Rabi model with a Stark term: lowest level of a sector

A doublet (σz = ±1, σ₊ = σ₋† = |↑⟩⟨↓|) couples to an untruncated oscillator a. In units of a's quantum,
H = a†a + σz + 0.25σz a†a + 0.2(a + a†)(σ₊ + σ₋).
Enclose the lowest energy E among the states that H connects to |0,↓⟩ (no quanta).

Bounds and percentage ranges, which may include a small safety margin, are rounded outwards (lower ends down, upper ends up). Gaps, misses and percentage errors come from the printed numbers.

aσ₊ annihilates |0,↓⟩, and a†σ₊ and a†σ₋ alternately generate |0,↓⟩, |1,↑⟩, |2,↓⟩, |3,↑⟩, |4,↓⟩, …. In this chain d(n) = ⟨n|H|n⟩ and β(n) = ⟨n−1|H|n⟩², counting sites from 0.
|2j,↓⟩: d(2j) = 2j − 1 − 0.25(2j) = 1.5j − 1, β(2j) = 0.04(2j).
|2j+1,↑⟩: d(2j+1) = (2j+1) + 1 + 0.25(2j+1) = 2.5j + 2.25, β(2j+1) = 0.04(2j+1).
Thus d = −1, 2.25, 0.5, 4.75, 2, 7.25, 3.5, 9.75, … and β = 0, 0.04, 0.08, 0.12, 0.16, 0.2, 0.24, 0.28, ….

For any weight q > 0, a link can lower the energy by at most qψ(n)² + (β/q)ψ(n−1)², by a completed square. So H ≥ diag R, with R(n) = d(n) − q(n) − β(n+1)/q(n+1) and q(0) = 0. The weights q(2j) = 0.1(2j) and q(2j+1) = 1.25(2j+1) give
R(2j) = 1.5j − 1 − 0.1(2j) − 0.032 = 1.3j − 1.032,
R(2j+1) = 2.5j + 2.25 − 1.25(2j+1) − 0.4 = 0.6.
So R = −1.032, 0.6, 0.268, 0.6, 1.568, … and E ≥ R(0) = −1.032.

Now keep sites 0 to 3 exact. For the tail, q(2j) = 0.64(2j) and q(2j+1) = 0.64(2j+1) give
R(2j) = 1.5j − 1 − 0.64(2j) − 0.0625 = 0.22j − 1.0625,
R(2j+1) = 2.5j + 2.25 − 0.64(2j+1) − 0.0625 = 1.22j + 1.5475.
Beyond site 3, R(n) ≥ R(4) = −0.6225 ≥ x = −1.0126, so there the pivots of H − x, eliminated inwards by p(n) = d(n) − x − β(n+1)/p(n+1), are at least q(n). From q(4) = 2.56, rounding down:
p(3): 5.7626 − 0.16/2.56 → 5.7001
p(2): 1.5126 − 0.12/5.7001 → 1.4915
p(1): 3.2626 − 0.08/1.4915 → 3.2089
p(0): 0.0126 − 0.04/3.2089 → 0.0001
All are positive, so E ≥ −1.0126. The state ψ = (50, −3, 1) has Σψ² = 2510 and Σdψ² = −2500 + 20.25 + 0.5 = −2479.25, and the links subtract 2(150√0.04 + 3√0.08) ≥ 61.69, so ⟨H⟩ ≤ (−2479.25 − 61.69)/2510 ≤ −1.0123.

The coupling lowers the level by S = d(0) − E ≈ 0.0125. Each row is a separate certificate, whose pivots keep more digits than the worked ones.
last site kept | lower (pivots) | upper (chain cut there) | gap/S | time
1 | −1.01251 | −1.01226 | 0.020 | 3 ms
2 | −1.0124716 | −1.0124627 | 7.1e-4 | 3 ms
3 | −1.012465622 | −1.012465589 | 2.6e-6 | 3 ms

The bound −1.032 misses by 156% of S, of which 33% is ⟨R⟩ − R(0) and 67% the dropped squares. Uncertified, ⟨a†a⟩ ≈ 0.00415 and ⟨σz⟩ ≈ −0.992.

Second-order perturbation theory about site 0 gives −1 − 0.04/3.25 ≈ −1.01230769, which is too high by 1.3% of S. Fourth order adds (0.04/3.25²)(0.04/3.25 − 0.08/1.5) ≈ −0.00015536, and the sum, −1.01246305, is too high by 0.020% to 0.021% of S. Without the odd links (rotating-wave approximation) the lowest level is the unpaired |0,↓⟩, at −1, which is too high by 100% of S.

With the couplings scaled by λ, new round weights, and the miss and S taken from each row's upper bound:
λ | bound from the least R | E | its miss/S
0.25 | −1.002000 | [−1.000770, −1.000769] | 160%
0.5 | −1.00800 | [−1.00309, −1.00308] | 160%
1.5 | −1.0720 | [−1.0286, −1.0285] | 153%
2 | −1.1280 | [−1.0519, −1.0518] | 147%
3 | −1.288 | [−1.126, −1.125] | 130%